# Ruling out fractional charges with products of consecutive integers: 8 electrons in 7 orbitals of methylhydrazine with its N3–H9 bond stretched to 1.15 Å

Methylhydrazine (CH₆N₂, SMILES CNN, with its heavy atoms numbered from the left), with its N3–H9 bond stretched from 1.02 to 1.15 Å. Bond lengths in Å: N2–N3 1.42; N3–H8 1.03. We keep 8 electrons in 7 atom-centred combinations of RHF/def2-SVP orbitals, and freeze the other 18. They are 1 = sp(N2→N3), 2 = sp(N3→N2), 3 = sp(N3→H8), 4 = s(H8), 5 = sp(N3→H9), 6 = s(H9), 7 = sp(N3). Only h_pp and the Coulomb integrals (pp|qq) are kept, with the mean field of the other repulsion integrals included in h.

H = Σ h_pq E_pq + ½ Σ (pq|rs) (E_pq E_rs − δ_qr E_ps), where E_pq = a†_p↑ a_q↑ + a†_p↓ a_q↓. It is defined by these rounded integrals, in units of 5 millihartree, with h_pq = h_qp and (pq|rs) = (qp|rs) = (rs|pq). Any others are zero.
h11 = −655, h22 = −961, h33 = −973, h44 = −605, h55 = −959, h66 = −584, h77 = −877
(11|11) = 184, (11|22) = 107, (11|33) = 80, (11|44) = 55, (11|55) = 80, (11|66) = 54, (11|77) = 76, (22|22) = 182, (22|33) = 148, (22|44) = 80, (22|55) = 146, (22|66) = 75, (22|77) = 130, (33|33) = 191, (33|44) = 106, (33|55) = 147, (33|66) = 75, (33|77) = 131, (44|44) = 156, (44|55) = 79, (44|66) = 54, (44|77) = 76, (55|55) = 182, (55|66) = 98, (55|77) = 129, (66|66) = 152, (66|77) = 71, (77|77) = 146

Proved bounds with decimals are rounded down, and the gaps between bounds come from the printed numbers. Means, estimates and other approximate numbers below are rounded one at a time, so a list of them can miss its exact total in the last digit, and one that shows as zero may just be small. The bounds and gains that are used to compare choices come from unrounded coefficients, so a proof with rounded ones can differ from them. Choices that are combined are tuned again together, so their gains do not simply add.

With no hopping, H depends only on the occupations n_p, which are 0, 1 or 2 and add up to 8:
H = Σ h_pp n_p + ½ Σ (pp|pp) n_p (n_p − 1) + Σ_{p<q} (pp|qq) n_p n_q.
Its lowest value E belongs to the best way of assigning whole electrons to the atoms' orbitals. Finding that is hard in general, and a lower bound that is to stay tight as a real molecule's bonds are pulled apart has to solve a problem of this type. The aim is to prove which assignment is best without listing them all.

## Letting the occupations be any real numbers

Eliminate n7 with the total, and complete the square in each of the others. The weights are all positive, and the constant that is left gives E ≥ −3751.63. All the squares vanish when every orbital has the same potential, as in electronegativity equalization, which happens at
n ≈ (1.05, 0.95, 1.34, 0.64, 1.32, 0.76, 1.94).

## A good assignment

Rounding these so as to keep their total gives the occupations 1111112, with the energy −3735. Now try moving one electron at a time.
From 1111112, the best moves change the energy by 9 for 4 → 3, 19 for 6 → 5, 23 for 7 → 3 and 20 for 7 → 5. None of them lowers it, so E ≤ −3735.

## Using that they are integers

Any sum q of occupations, with signs, is an integer, so (q − k)(q − k − 1) ≥ 0 for every integer k. Products of any two of the n_p and 2 − n_p are nonnegative too. We may subtract positive multiples of these from H, so long as its quadratic part stays positive, and complete the squares again. A product can help only if it is negative where the bound is now reached. And if the proof is to be exact, the product must be zero for the best assignment.

So in each round we use the unrounded occupations to evaluate (q − k)(q − k − 1) for every short sum q, with the k that makes it lowest, and every product of two of the n_p and 2 − n_p. Each table below has up to ten of the negative ones, picked to favour those that are short, strongly negative, and zero for our assignment. Rounding their tuned multiples can make the quadratic part negative, so we try five choices of safety margin and number of decimals, and keep the first whose bound rounds up to the highest integer.

## Round 1

With sums of up to four occupations, there are 560 products to choose from.

| product | its value there | gain, if it alone is added (computed) |
| --- | --- | --- |
| (n3 − 1)(n3 − 2) | −0.22 | 2.6 |
| (n5 − 1)(n5 − 2) | −0.22 | 2.1 |
| n4 (n4 − 1) | −0.23 | 6.9 |
| n6 (n6 − 1) | −0.18 | 3.2 |
| (n1 + n3 − 2)(n1 + n3 − 3) | −0.24 | 2.4 |
| (n1 + n5 − 2)(n1 + n5 − 3) | −0.23 | 2.0 |
| (n2 + n4 − 1)(n2 + n4 − 2) | −0.24 | 2.2 |
| (n3 + n5 − 2)(n3 + n5 − 3) | −0.23 | 1.8 |
| (n4 + n6 − 1)(n4 + n6 − 2) | −0.24 | 5.6 |
| (n4 + n7 − 2)(n4 + n7 − 3) | −0.24 | 3.0 |

Each of these is zero for 1111112.

Tuning all the multiples together, and leaving out those that add little, subtract
6(n3 − 1)(n3 − 2) + 7(n5 − 1)(n5 − 2) + 12 n4 (n4 − 1) + 9 n6 (n6 − 1) + 28(n4 + n6 − 1)(n4 + n6 − 2) + 6(n4 + n7 − 2)(n4 + n7 − 3)
Completing the squares exactly then gives E ≥ −3736.38.

## Round 2

With the best multiples, the squares now vanish at n ≈ (0.88, 1.12, 1.00, 1.00, 1.00, 1.00, 2.00).

| product | its value there | gain, if it alone is added (computed) |
| --- | --- | --- |
| (n2 − 1)(n2 − 2) | −0.11 | 0.9 |
| n1 (n1 − 1) | −0.11 | 1.2 |
| (n1 + n3 − 1)(n1 + n3 − 2) | −0.11 | 0.3 |
| (n1 + n4 − 1)(n1 + n4 − 2) | −0.11 | 1.2 |
| (n1 − n2 + 1)(n1 − n2) | −0.19 | 1.0 |
| (n1 + n3 − n2)(n1 + n3 − n2 − 1) | −0.19 | 0.3 |
| (n1 + n4 − n2)(n1 + n4 − n2 − 1) | −0.19 | 1.1 |
| (n1 + n5 − n2)(n1 + n5 − n2 − 1) | −0.19 | 0.4 |
| (n1 + n6 − n2)(n1 + n6 − n2 − 1) | −0.19 | 1.0 |
| (n1 + n7 − n2 − 1)(n1 + n7 − n2 − 2) | −0.19 | 0.7 |

Each of these is zero for 1111112.

Tuning all the multiples together, and leaving out those that add little, subtract in all
5(n3 − 1)(n3 − 2) + 6(n5 − 1)(n5 − 2) + 19 n6 (n6 − 1) + 25(n4 + n6 − 1)(n4 + n6 − 2) + 9(n4 + n7 − 2)(n4 + n7 − 3) + 19(n1 + n4 − 1)(n1 + n4 − 2)
Completing the squares exactly then gives E ≥ −3735.01.

## Result

Every assignment has an integer energy, so the bound can be rounded up. That proves that E = −3735 exactly for this Hamiltonian, and that no assignment is better than 1111112. Letting the occupations be any real numbers made the first bound too low by about 83 millihartree.

# The same method for H₈⁻ as a straight chain with spacing 0.80 Å

H₈⁻, as a straight chain with spacing 0.80 Å. We keep all 9 electrons, in 8 atom-centred combinations of ROHF/cc-pVDZ orbitals of the doublet. They are 1 = s(H1), 2 = s(H2), 3 = s(H3), 4 = s(H4), 5 = s(H5), 6 = s(H6), 7 = s(H7), 8 = s(H8). Only h_pp and the Coulomb integrals (pp|qq) are kept, with the mean field of the other repulsion integrals included in h.

H = Σ h_pq E_pq + ½ Σ (pq|rs) (E_pq E_rs − δ_qr E_ps), where E_pq = a†_p↑ a_q↑ + a†_p↓ a_q↓. It is defined by these rounded integrals, in units of 5 millihartree, with h_pq = h_qp and (pq|rs) = (qp|rs) = (rs|pq). Any others are zero.
h11 = −364, h22 = −459, h33 = −486, h44 = −510, h55 = −510, h66 = −486, h77 = −459, h88 = −364
(11|11) = 127, (11|22) = 91, (11|33) = 57, (11|44) = 39, (11|55) = 31, (11|66) = 25, (11|77) = 22, (11|88) = 19, (22|22) = 183, (22|33) = 109, (22|44) = 63, (22|55) = 44, (22|66) = 33, (22|77) = 27, (22|88) = 22, (33|33) = 183, (33|44) = 109, (33|55) = 64, (33|66) = 43, (33|77) = 33, (33|88) = 25, (44|44) = 185, (44|55) = 111, (44|66) = 64, (44|77) = 44, (44|88) = 31, (55|55) = 185, (55|66) = 109, (55|77) = 63, (55|88) = 39, (66|66) = 183, (66|77) = 109, (66|88) = 57, (77|77) = 183, (77|88) = 91, (88|88) = 127

With no hopping, H depends only on the occupations n_p, which are 0, 1 or 2 and add up to 9:
H = Σ h_pp n_p + ½ Σ (pp|pp) n_p (n_p − 1) + Σ_{p<q} (pp|qq) n_p n_q.
Its lowest value E belongs to the best way of assigning whole electrons to the atoms' orbitals.

## Letting the occupations be any real numbers

Eliminate n8 with the total, and complete the square in each of the others. The weights are all positive, and the constant that is left gives E ≥ −2049.09. All the squares vanish when every orbital has the same potential, as in electronegativity equalization, which happens at
n ≈ (1.69, 0.91, 0.89, 1.01, 1.01, 0.89, 0.91, 1.69).

## A good assignment

Rounding these so as to keep their total gives the occupations 21111111, with the energy −2017. Now try moving one electron at a time.
From 21111111, the best moves change the energy by 0 for 1 → 8, 23 for 2 → 8, 30 for 3 → 8 and 23 for 7 → 8. None of them lowers it, so E ≤ −2017.

## Round 1

With sums of up to four occupations, there are 968 products to choose from.

| product | its value there | gain, if it alone is added (computed) |
| --- | --- | --- |
| (n1 − 1)(n1 − 2) | −0.21 | 4.4 |
| (n8 − 1)(n8 − 2) | −0.21 | 4.4 |
| (n1 + n2 − 2)(n1 + n2 − 3) | −0.24 | 8.0 |
| (n1 + n3 − 2)(n1 + n3 − 3) | −0.24 | 4.1 |
| (n1 + n6 − 2)(n1 + n6 − 3) | −0.24 | 4.2 |
| (n1 + n7 − 2)(n1 + n7 − 3) | −0.24 | 3.7 |
| (n2 + n8 − 2)(n2 + n8 − 3) | −0.24 | 3.7 |
| (n3 + n8 − 2)(n3 + n8 − 3) | −0.24 | 4.2 |
| (n6 + n8 − 2)(n6 + n8 − 3) | −0.24 | 4.1 |
| (n7 + n8 − 2)(n7 + n8 − 3) | −0.24 | 8.0 |

Each of these is zero for 21111111.

Tuning all the multiples together, and leaving out those that add little, subtract
36.2(n1 + n2 − 2)(n1 + n2 − 3) + 16.9(n1 + n3 − 2)(n1 + n3 − 3) + 17(n6 + n8 − 2)(n6 + n8 − 3) + 36.4(n7 + n8 − 2)(n7 + n8 − 3)
Completing the squares exactly then gives E ≥ −2024.13.

## Round 2

With the best multiples the quadratic part becomes flat in some directions, so the bound is now reached on a whole line or plane, and what matters is a product's mean over a distribution there. The distribution that the products so far can't rule out has means and variances of about
(1.74, 0.96, 0.82, 0.98, 0.98, 0.82, 0.96, 1.74) and (0.21, 0.00, 0.00, 0.01, 0.01, 0.00, 0.00, 0.21).

| product | its mean there | gain, if it alone is added (computed) |
| --- | --- | --- |
| n3 (n3 − 1) | −0.15 | 0.4 |
| n6 (n6 − 1) | −0.15 | 0.4 |
| (n1 + n8 − 3)(n1 + n8 − 4) | −0.25 | 4.3 |
| (n2 + n3 − 1)(n2 + n3 − 2) | −0.17 | 1.9 |
| (n2 + n6 − 1)(n2 + n6 − 2) | −0.17 | 0.3 |
| (n3 + n6 − 1)(n3 + n6 − 2) | −0.23 | 0.9 |
| (n3 + n7 − 1)(n3 + n7 − 2) | −0.17 | 0.3 |
| (n6 + n7 − 1)(n6 + n7 − 2) | −0.17 | 1.9 |
| (n1 + n2 + n8 − 4)(n1 + n2 + n8 − 5) | −0.25 | 2.6 |
| (n1 + n7 + n8 − 4)(n1 + n7 + n8 − 5) | −0.25 | 2.6 |

Each of these is zero for 21111111.

Tuning all the multiples together, and leaving out those that add little, subtract in all
36(n1 + n2 − 2)(n1 + n2 − 3) + 17(n1 + n3 − 2)(n1 + n3 − 3) + 17(n6 + n8 − 2)(n6 + n8 − 3) + 36(n7 + n8 − 2)(n7 + n8 − 3) + 14(n1 + n8 − 3)(n1 + n8 − 4) + 3(n2 + n6 − 1)(n2 + n6 − 2) + 4(n3 + n6 − 1)(n3 + n6 − 2) + 8(n1 + n2 + n8 − 4)(n1 + n2 + n8 − 5) + 2(n1 + n7 + n8 − 4)(n1 + n7 + n8 − 5)
Completing the squares exactly then gives E ≥ −2017.64.

## Result

Every assignment has an integer energy, so the bound can be rounded up. That proves that E = −2017 exactly for this Hamiltonian, and that no assignment is better than 21111111. Letting the occupations be any real numbers made the first bound too low by about 160 millihartree.

# The same method for H₈⁻ as a straight chain with spacing 0.95 Å

H₈⁻, as a straight chain with spacing 0.95 Å. We keep all 9 electrons, in 8 atom-centred combinations of ROHF/cc-pVDZ orbitals of the doublet. They are 1 = s(H1), 2 = s(H2), 3 = s(H3), 4 = s(H4), 5 = s(H5), 6 = s(H6), 7 = s(H7), 8 = s(H8). Only h_pp and the Coulomb integrals (pp|qq) are kept, with the mean field of the other repulsion integrals included in h.

H = Σ h_pq E_pq + ½ Σ (pq|rs) (E_pq E_rs − δ_qr E_ps), where E_pq = a†_p↑ a_q↑ + a†_p↓ a_q↓. It is defined by these rounded integrals, in units of 5 millihartree, with h_pq = h_qp and (pq|rs) = (qp|rs) = (rs|pq). Any others are zero.
h11 = −343, h22 = −425, h33 = −457, h44 = −476, h55 = −476, h66 = −457, h77 = −425, h88 = −343
(11|11) = 131, (11|22) = 86, (11|33) = 51, (11|44) = 35, (11|55) = 27, (11|66) = 22, (11|77) = 18, (11|88) = 16, (22|22) = 170, (22|33) = 96, (22|44) = 54, (22|55) = 37, (22|66) = 28, (22|77) = 22, (22|88) = 18, (33|33) = 166, (33|44) = 95, (33|55) = 55, (33|66) = 37, (33|77) = 28, (33|88) = 22, (44|44) = 169, (44|55) = 98, (44|66) = 55, (44|77) = 37, (44|88) = 27, (55|55) = 169, (55|66) = 95, (55|77) = 54, (55|88) = 35, (66|66) = 166, (66|77) = 96, (66|88) = 51, (77|77) = 170, (77|88) = 86, (88|88) = 131

With no hopping, H depends only on the occupations n_p, which are 0, 1 or 2 and add up to 9:
H = Σ h_pp n_p + ½ Σ (pp|pp) n_p (n_p − 1) + Σ_{p<q} (pp|qq) n_p n_q.
Its lowest value E belongs to the best way of assigning whole electrons to the atoms' orbitals.

## Letting the occupations be any real numbers

Eliminate n8 with the total, and complete the square in each of the others. The weights are all positive, and the constant that is left gives E ≥ −2007.33. All the squares vanish when every orbital has the same potential, as in electronegativity equalization, which happens at
n ≈ (1.49, 0.95, 1.01, 1.04, 1.04, 1.01, 0.95, 1.49).

## A good assignment

Rounding these so as to keep their total gives the occupations 21111111, with the energy −1978. Now try moving one electron at a time.
From 21111111, the best moves change the energy by 43 for 1 → 2, 0 for 1 → 8, 39 for 2 → 8 and 39 for 7 → 8. None of them lowers it, so E ≤ −1978.

## Round 1

With sums of up to four occupations, there are 968 products to choose from.

| product | its value there | gain, if it alone is added (computed) |
| --- | --- | --- |
| (n1 − 1)(n1 − 2) | −0.25 | 11.9 |
| (n8 − 1)(n8 − 2) | −0.25 | 11.9 |
| (n1 + n3 − 2)(n1 + n3 − 3) | −0.25 | 5.8 |
| (n1 + n4 − 2)(n1 + n4 − 3) | −0.25 | 5.3 |
| (n1 + n5 − 2)(n1 + n5 − 3) | −0.25 | 5.2 |
| (n1 + n6 − 2)(n1 + n6 − 3) | −0.25 | 6.0 |
| (n3 + n8 − 2)(n3 + n8 − 3) | −0.25 | 6.0 |
| (n4 + n8 − 2)(n4 + n8 − 3) | −0.25 | 5.2 |
| (n5 + n8 − 2)(n5 + n8 − 3) | −0.25 | 5.3 |
| (n6 + n8 − 2)(n6 + n8 − 3) | −0.25 | 5.8 |

Each of these is zero for 21111111.

Tuning all the multiples together, and leaving out those that add little, subtract
42(n1 − 1)(n1 − 2) + 41(n8 − 1)(n8 − 2)
Completing the squares exactly then gives E ≥ −1986.59.

## Round 2

With the best multiples the quadratic part becomes flat in some directions, so the bound is now reached on a whole line or plane, and what matters is a product's mean over a distribution there. The distribution that the products so far can't rule out has means and variances of about
(1.48, 0.97, 1.01, 1.04, 1.04, 1.01, 0.97, 1.48) and (0.25, 0.06, 0.00, 0.00, 0.00, 0.00, 0.06, 0.25).

| product | its mean there | gain, if it alone is added (computed) |
| --- | --- | --- |
| (n1 + n2 − 2)(n1 + n2 − 3) | −0.18 | 2.2 |
| (n1 − n7)(n1 − n7 − 1) | −0.18 | 1.4 |
| (n2 − n8 + 1)(n2 − n8) | −0.18 | 1.4 |
| (n7 + n8 − 2)(n7 + n8 − 3) | −0.18 | 2.2 |
| (n1 + n2 + n4 − 3)(n1 + n2 + n4 − 4) | −0.18 | 1.4 |
| (n1 + n2 + n6 − 3)(n1 + n2 + n6 − 4) | −0.19 | 1.2 |
| (n1 + n2 − n7 − 1)(n1 + n2 − n7 − 2) | −0.25 | 3.5 |
| (n2 − n7 − n8 + 2)(n2 − n7 − n8 + 1) | −0.25 | 3.5 |
| (n3 + n7 + n8 − 3)(n3 + n7 + n8 − 4) | −0.19 | 1.2 |
| (n5 + n7 + n8 − 3)(n5 + n7 + n8 − 4) | −0.18 | 1.4 |

Each of these is zero for 21111111.

Tuning all the multiples together, and leaving out those that add little, subtract in all
41(n1 − 1)(n1 − 2) + 40(n8 − 1)(n8 − 2) + 13(n1 + n2 − n7 − 1)(n1 + n2 − n7 − 2) + 13(n2 − n7 − n8 + 2)(n2 − n7 − n8 + 1)
Completing the squares exactly then gives E ≥ −1980.63.

## Round 3

With the best multiples the quadratic part becomes flat in some directions, so the bound is now reached on a whole line or plane, and what matters is a product's mean over a distribution there. The distribution that the products so far can't rule out has means and variances of about
(1.42, 1.01, 1.02, 1.05, 1.05, 1.02, 1.01, 1.42) and (0.24, 0.00, 0.01, 0.00, 0.00, 0.01, 0.00, 0.24).

| product | its mean there | gain, if it alone is added (computed) |
| --- | --- | --- |
| (n4 − 1)(n4 − 2) | −0.05 | 0.1 |
| (n5 − 1)(n5 − 2) | −0.05 | 0.1 |
| (n1 + n3 − 2)(n1 + n3 − 3) | −0.10 | 0.4 |
| (n1 + n8 − 2)(n1 + n8 − 3) | −0.14 | 0.1 |
| (n4 + n5 − 2)(n4 + n5 − 3) | −0.10 | 0.3 |
| (n6 + n8 − 2)(n6 + n8 − 3) | −0.10 | 0.4 |
| (n1 + n3 − n6 − 1)(n1 + n3 − n6 − 2) | −0.17 | 0.4 |
| (n1 + n8 − n4 − 1)(n1 + n8 − n4 − 2) | −0.17 | 0.1 |
| (n1 + n8 − n5 − 1)(n1 + n8 − n5 − 2) | −0.17 | 0.1 |
| (n3 − n6 − n8 + 2)(n3 − n6 − n8 + 1) | −0.17 | 0.4 |

Each of these is zero for 21111111.

Tuning all the multiples together, and leaving out those that add little, subtract in all
39(n1 − 1)(n1 − 2) + 38.5(n8 − 1)(n8 − 2) + 13.6(n1 + n2 − n7 − 1)(n1 + n2 − n7 − 2) + 13.9(n2 − n7 − n8 + 2)(n2 − n7 − n8 + 1) + 2.4(n1 + n3 − 2)(n1 + n3 − 3) + 5.4(n4 + n5 − 2)(n4 + n5 − 3) + 3(n6 + n8 − 2)(n6 + n8 − 3)
Completing the squares exactly then gives E ≥ −1979.49.

## Round 4

With the best multiples the quadratic part becomes flat in some directions, so the bound is now reached on a whole line or plane, and what matters is a product's mean over a distribution there. The distribution that the products so far can't rule out has means and variances of about
(1.54, 0.92, 1.04, 1.00, 1.00, 1.04, 0.92, 1.54) and (0.25, 0.06, 0.02, 0.00, 0.00, 0.02, 0.06, 0.25).

| product | its mean there | gain, if it alone is added (computed) |
| --- | --- | --- |
| (n2 + n7 − 1)(n2 + n7 − 2) | −0.13 | 0.1 |
| (n1 + n2 + n3 − 3)(n1 + n2 + n3 − 4) | −0.12 | 0.6 |
| (n2 + n4 + n7 − 2)(n2 + n4 + n7 − 3) | −0.13 | 0.1 |
| (n2 + n5 + n7 − 2)(n2 + n5 + n7 − 3) | −0.13 | 0.1 |
| (n2 + n7 − n3)(n2 + n7 − n3 − 1) | −0.14 | 0.0 |
| (n2 + n7 − n4)(n2 + n7 − n4 − 1) | −0.13 | 0.1 |
| (n2 + n7 − n5)(n2 + n7 − n5 − 1) | −0.13 | 0.1 |
| (n2 + n7 − n6)(n2 + n7 − n6 − 1) | −0.14 | 0.0 |
| (n6 + n7 + n8 − 3)(n6 + n7 + n8 − 4) | −0.12 | 0.6 |
| (n1 + n8 − n2 − n7 − 1)(n1 + n8 − n2 − n7 − 2) | −0.18 | 0.1 |

Each of these is zero for 21111111.

Tuning all the multiples together, and leaving out those that add little, subtract in all
38.2(n1 − 1)(n1 − 2) + 30.7(n8 − 1)(n8 − 2) + 7(n1 + n2 − n7 − 1)(n1 + n2 − n7 − 2) + 14.1(n2 − n7 − n8 + 2)(n2 − n7 − n8 + 1) + 8.6(n4 + n5 − 2)(n4 + n5 − 3) + 11.7(n1 + n2 + n3 − 3)(n1 + n2 + n3 − 4) + 2.5(n2 + n7 − n6)(n2 + n7 − n6 − 1) + 12.3(n6 + n7 + n8 − 3)(n6 + n7 + n8 − 4)
Completing the squares exactly then gives E ≥ −1978.38.

## Result

Every assignment has an integer energy, so the bound can be rounded up. That proves that E = −1978 exactly for this Hamiltonian, and that no assignment is better than 21111111. Letting the occupations be any real numbers made the first bound too low by about 147 millihartree.

# The same method for H₈⁻ as a straight chain with spacing 1.40 Å

H₈⁻, as a straight chain with spacing 1.40 Å. We keep all 9 electrons, in 8 atom-centred combinations of ROHF/cc-pVDZ orbitals of the doublet. They are 1 = s(H1), 2 = s(H2), 3 = s(H3), 4 = s(H4), 5 = s(H5), 6 = s(H6), 7 = s(H7), 8 = s(H8). Only h_pp and the Coulomb integrals (pp|qq) are kept, with the mean field of the other repulsion integrals included in h.

H = Σ h_pq E_pq + ½ Σ (pq|rs) (E_pq E_rs − δ_qr E_ps), where E_pq = a†_p↑ a_q↑ + a†_p↓ a_q↓. It is defined by these rounded integrals, in units of 5 millihartree, with h_pq = h_qp and (pq|rs) = (qp|rs) = (rs|pq). Any others are zero.
h11 = −287, h22 = −348, h33 = −374, h44 = −385, h55 = −385, h66 = −374, h77 = −348, h88 = −287
(11|11) = 125, (11|22) = 69, (11|33) = 38, (11|44) = 25, (11|55) = 19, (11|66) = 15, (11|77) = 13, (11|88) = 11, (22|22) = 144, (22|33) = 71, (22|44) = 37, (22|55) = 25, (22|66) = 19, (22|77) = 15, (22|88) = 13, (33|33) = 135, (33|44) = 69, (33|55) = 38, (33|66) = 25, (33|77) = 19, (33|88) = 15, (44|44) = 140, (44|55) = 72, (44|66) = 38, (44|77) = 25, (44|88) = 19, (55|55) = 140, (55|66) = 69, (55|77) = 37, (55|88) = 25, (66|66) = 135, (66|77) = 71, (66|88) = 38, (77|77) = 144, (77|88) = 69, (88|88) = 125

With no hopping, H depends only on the occupations n_p, which are 0, 1 or 2 and add up to 9:
H = Σ h_pp n_p + ½ Σ (pp|pp) n_p (n_p − 1) + Σ_{p<q} (pp|qq) n_p n_q.
Its lowest value E belongs to the best way of assigning whole electrons to the atoms' orbitals.

## Letting the occupations be any real numbers

Eliminate n8 with the total, and complete the square in each of the others. The weights are all positive, and the constant that is left gives E ≥ −1798.28. All the squares vanish when every orbital has the same potential, as in electronegativity equalization, which happens at
n ≈ (1.27, 1.01, 1.14, 1.08, 1.08, 1.14, 1.01, 1.27).

## A good assignment

Rounding these so as to keep their total gives the occupations 21111111, with the energy −1761. Now try moving one electron at a time.
From 21111111, the best moves change the energy by 8 for 1 → 3, 12 for 1 → 4, 8 for 1 → 6 and 0 for 1 → 8. None of them lowers it, so E ≤ −1761.

## Round 1

With sums of up to four occupations, there are 968 products to choose from.

| product | its value there | gain, if it alone is added (computed) |
| --- | --- | --- |
| (n1 − 1)(n1 − 2) | −0.20 | 3.8 |
| (n3 − 1)(n3 − 2) | −0.12 | 0.8 |
| (n6 − 1)(n6 − 2) | −0.12 | 0.8 |
| (n8 − 1)(n8 − 2) | −0.20 | 3.8 |
| (n1 + n3 − 2)(n1 + n3 − 3) | −0.24 | 4.0 |
| (n1 + n4 − 2)(n1 + n4 − 3) | −0.23 | 3.1 |
| (n1 + n6 − 2)(n1 + n6 − 3) | −0.24 | 4.0 |
| (n1 + n8 − 2)(n1 + n8 − 3) | −0.25 | 5.9 |
| (n3 + n8 − 2)(n3 + n8 − 3) | −0.24 | 4.0 |
| (n6 + n8 − 2)(n6 + n8 − 3) | −0.24 | 4.0 |

Each of these is zero for 21111111.

Tuning all the multiples together, and leaving out those that add little, subtract
13.5(n3 − 1)(n3 − 2) + 13.4(n6 − 1)(n6 − 2) + 29.8(n8 − 1)(n8 − 2) + 22.8(n1 + n4 − 2)(n1 + n4 − 3)
Completing the squares exactly then gives E ≥ −1786.81.

## Round 2

With the best multiples the quadratic part becomes flat in some directions, so the bound is now reached on a whole line or plane, and what matters is a product's mean over a distribution there. The distribution that the products so far can't rule out has means and variances of about
(1.28, 1.12, 1.04, 1.11, 1.20, 1.00, 1.24, 1.01) and (0.05, 0.01, 0.03, 0.08, 0.01, 0.00, 0.00, 0.01).

| product | its mean there | gain, if it alone is added (computed) |
| --- | --- | --- |
| (n1 − 1)(n1 − 2) | −0.16 | 1.9 |
| (n2 − 1)(n2 − 2) | −0.10 | 0.3 |
| (n5 − 1)(n5 − 2) | −0.15 | 0.9 |
| (n7 − 1)(n7 − 2) | −0.18 | 2.9 |
| (n1 + n2 − 2)(n1 + n2 − 3) | −0.22 | 5.2 |
| (n1 + n3 − 2)(n1 + n3 − 3) | −0.22 | 2.1 |
| (n1 + n5 − 2)(n1 + n5 − 3) | −0.24 | 3.8 |
| (n1 + n7 − 2)(n1 + n7 − 3) | −0.20 | 1.7 |
| (n2 + n7 − 2)(n2 + n7 − 3) | −0.23 | 1.7 |
| (n5 + n7 − 2)(n5 + n7 − 3) | −0.24 | 2.2 |

Each of these is zero for 21111111.

Tuning all the multiples together, and leaving out those that add little, subtract in all
8(n3 − 1)(n3 − 2) + 28(n6 − 1)(n6 − 2) + 36(n8 − 1)(n8 − 2) + 13(n1 + n4 − 2)(n1 + n4 − 3) + 22(n5 − 1)(n5 − 2) + 15(n7 − 1)(n7 − 2) + 33(n1 + n2 − 2)(n1 + n2 − 3) + 19(n1 + n3 − 2)(n1 + n3 − 3)
Completing the squares exactly then gives E ≥ −1772.91.

## Round 3

With the best multiples the quadratic part becomes flat in some directions, so the bound is now reached on a whole line or plane, and what matters is a product's mean over a distribution there. The distribution that the products so far can't rule out has means and variances of about
(1.08, 1.13, 1.01, 1.32, 1.00, 1.04, 1.10, 1.31) and (0.15, 0.00, 0.01, 0.01, 0.00, 0.04, 0.09, 0.22).

| product | its mean there | gain, if it alone is added (computed) |
| --- | --- | --- |
| (n2 − 1)(n2 − 2) | −0.11 | 0.1 |
| (n4 − 1)(n4 − 2) | −0.21 | 0.9 |
| (n1 + n8 − 2)(n1 + n8 − 3) | −0.23 | 1.3 |
| (n2 + n4 − 2)(n2 + n4 − 3) | −0.23 | 0.2 |
| (n3 + n4 − 2)(n3 + n4 − 3) | −0.22 | 2.2 |
| (n4 + n5 − 2)(n4 + n5 − 3) | −0.22 | 1.5 |
| (n4 + n6 − 2)(n4 + n6 − 3) | −0.22 | 0.3 |
| (n4 − n5)(n4 − n5 − 1) | −0.19 | 0.2 |
| (n7 + n8 − 2)(n7 + n8 − 3) | −0.22 | 1.8 |
| (n2 + n3 + n4 − 3)(n2 + n3 + n4 − 4) | −0.25 | 4.0 |

Each of these is zero for 21111111.

Tuning all the multiples together, and leaving out those that add little, subtract in all
9(n3 − 1)(n3 − 2) + 24.2(n6 − 1)(n6 − 2) + 28.5(n8 − 1)(n8 − 2) + 13.1(n1 + n4 − 2)(n1 + n4 − 3) + 15.9(n5 − 1)(n5 − 2) + 10.3(n7 − 1)(n7 − 2) + 31.7(n1 + n2 − 2)(n1 + n2 − 3) + 14.7(n1 + n3 − 2)(n1 + n3 − 3) + 10.5(n1 + n8 − 2)(n1 + n8 − 3) + 9.1(n3 + n4 − 2)(n3 + n4 − 3) + 9.7(n4 + n5 − 2)(n4 + n5 − 3) + 16.2(n7 + n8 − 2)(n7 + n8 − 3) + 10.8(n2 + n3 + n4 − 3)(n2 + n3 + n4 − 4)
Completing the squares exactly then gives E ≥ −1763.94.

## Round 4

With the best multiples the quadratic part becomes flat in some directions, so the bound is now reached on a whole line or plane, and what matters is a product's mean over a distribution there. The distribution that the products so far can't rule out has means and variances of about
(1.22, 0.95, 1.23, 0.96, 1.11, 1.15, 1.03, 1.35) and (0.05, 0.12, 0.18, 0.06, 0.10, 0.13, 0.03, 0.23).

| product | its mean there | gain, if it alone is added (computed) |
| --- | --- | --- |
| (n1 − 1)(n1 − 2) | −0.12 | 0.6 |
| (n1 + n5 − 2)(n1 + n5 − 3) | −0.17 | 0.5 |
| (n1 + n7 − 2)(n1 + n7 − 3) | −0.17 | 0.7 |
| (n4 + n8 − 2)(n4 + n8 − 3) | −0.15 | 0.3 |
| (n5 + n6 − 2)(n5 + n6 − 3) | −0.18 | 1.3 |
| (n6 + n8 − 2)(n6 + n8 − 3) | −0.17 | 0.5 |
| (n1 + n5 + n6 − 3)(n1 + n5 + n6 − 4) | −0.20 | 0.5 |
| (n2 + n6 + n8 − 3)(n2 + n6 + n8 − 4) | −0.22 | 0.4 |
| (n4 + n6 + n8 − 3)(n4 + n6 + n8 − 4) | −0.21 | 0.5 |
| (n6 + n7 + n8 − 3)(n6 + n7 + n8 − 4) | −0.22 | 1.8 |

Each of these is zero for 21111111.

Tuning all the multiples together, and leaving out those that add little, subtract in all
6.7(n3 − 1)(n3 − 2) + 12.1(n6 − 1)(n6 − 2) + 27.3(n8 − 1)(n8 − 2) + 6.4(n1 + n4 − 2)(n1 + n4 − 3) + 6.2(n5 − 1)(n5 − 2) + 9.6(n7 − 1)(n7 − 2) + 30.6(n1 + n2 − 2)(n1 + n2 − 3) + 13.9(n1 + n3 − 2)(n1 + n3 − 3) + 8.2(n1 + n8 − 2)(n1 + n8 − 3) + 12.1(n3 + n4 − 2)(n3 + n4 − 3) + 10.8(n4 + n5 − 2)(n4 + n5 − 3) + 16.8(n7 + n8 − 2)(n7 + n8 − 3) + 11.3(n2 + n3 + n4 − 3)(n2 + n3 + n4 − 4) + 8.1(n1 − 1)(n1 − 2) + 16.8(n5 + n6 − 2)(n5 + n6 − 3) + 10.4(n6 + n7 + n8 − 3)(n6 + n7 + n8 − 4)
Completing the squares exactly then gives E ≥ −1761.30.

## Result

Every assignment has an integer energy, so the bound can be rounded up. That proves that E = −1761 exactly for this Hamiltonian, and that no assignment is better than 21111111. Letting the occupations be any real numbers made the first bound too low by about 186 millihartree.